Sum-rule bounds on the Van Vleck susceptibility of HAlN⁻

HAlN⁻ is linear, in the order H–Al–N along z. It has Al–H = 1.62 Å and Al–N = 1.69 Å. Ĥ is the Coulomb Hamiltonian of 8 electrons (14 more are frozen) in 8 orbitals: 6σ² 7σ² 2π⁴ of Hartree–Fock (RHF) in aug-cc-pVDZ, and the 4 virtual combinations spanning their coupled response to a magnetic field along x. Its rounded integrals define a finite-basis problem, not the continuum one. Energies are in Eh, with totals counted from E(RHF) = −296.814 Eh. The Fock levels are 6σ −0.340 (58% on H), 7σ −0.152 (73% on N), 2π −0.077 (72% on N), v₁ 0.293, v₂ 0.434, v₃ 0.606 and v₄ 0.866. Percentages are uncertified weights of orbitals on atoms and, below, of vectors in excitations i → a of the RHF determinant (only the largest are listed).

ψ is the lowest of 480 ¹A₁ states (in C₂v). An excited state n, at ω above it, has strength s = |⟨n|L_x|ψ⟩|², with the electrons' angular momentum taken about the centre of nuclear charge. Bound ξ_xx = ½Σs/ω in atomic units, from the sums m_k = Σsωᵏ, which are expectation values in ψ, and a sharp floor under ω. Bounds are rounded outwards. Widths are taken from the printed bounds; other table entries, intermediate steps and diagnostics use unrounded values.

L_x takes ψ into 444 excited ¹B₂ states, as 29% 7σ → v₁, 24% 6σ → v₃ and 18% 6σ → v₁. The lowest (86% 7σ → v₁) has ω ≥ Δ = 0.171. Both ψ and Δ come from an untimed diagonalization, and are then verified. The sums are m₀ = 9.21311, m₁ = 4.19829, m₂ = 2.39530 and m₃ = 1.55522. Putting every ω at Δ gives Unsöld's ξ_xx ≤ ½m₀/Δ = 4.6066/0.171 ≈ 27.0. The mean is a₁ = m₁/m₀ = 0.45569, so by convexity ξ_xx ≥ 4.6066/0.45569 ≈ 10.1. With the variance b₁² = m₂/m₀ − a₁² ≈ 0.05234, the worst case is a 2×2 matrix with elements a₁, b₁ and a* that has one level at Δ. That needs a* = 0.171 + 0.05234/(0.45569 − 0.171) ≈ 0.3548, so ξ_xx ≤ 4.6066/(0.45569 − 0.05234/0.3548) ≈ 15.0. From m₃ the true element is a₂ ≈ 0.5060, and 4.6066/(0.45569 − 0.05234/0.5060) ≈ 13.0 is a lower bound again. In general the sums through m_2k fix k Lanczos steps, and ξ_xx = ½m₀/(a₁ − b₁²/(a₂ − b₂²/…)). As the derivatives of 1/ω alternate in sign, this is too low when cut off after a_k (Gauss), and too high when closed by the a* that puts a pole at Δ (Radau):
k | a_k | b_k | a* | ξ_xx ≥ | ≤ | width/middle
1 | 0.4557 | 0.2288 | 0.3548 | 10.1 | 15.0 | 39%
2 | 0.5060 | 0.2393 | 0.5499 | 13.0 | 14.2 | 8.8%
3 | 0.9641 | 0.5095 | 0.7978 | 13.60 | 13.97 | 2.7%
4 | 1.162 | 0.6037 | 1.171 | 13.80 | 13.93 | 0.94%
5 | 1.670 | 0.6904 | 1.127 | 13.878 | 13.915 | 0.27%
6 | 1.912 | 0.9631 | 1.351 | 13.896 | 13.911 | 0.11%
7 | 2.434 | 1.041 | 1.173 | 13.9020 | 13.9081 | 0.044%
8 | 2.264 | 1.333 | 1.798 | 13.9041 | 13.9072 | 0.022%

The 8 steps take 0.8 ms. At k = 2, Gauss puts the rounded strengths 5.110 at 0.251 and 4.103 at 0.711, and Radau 2.910 at 0.171, 4.698 at 0.501 and 1.605 at 0.840. The uncertified spectrum's main lines are 2.37 at 0.172 (86% 7σ → v₁), 0.656 at 0.262 (91% 2π → v₂) and 1.50 at 0.370 (47% 6σ → v₁). Radau's pole at Δ gives 60% of its bound, and the real level 50% of ξ_xx. The upper side has 23% of the unrounded slack.

For comparison, coupled Hartree–Fock with all electrons and all of aug-cc-pVDZ gives ξ_xx = 17.1 (uncertified).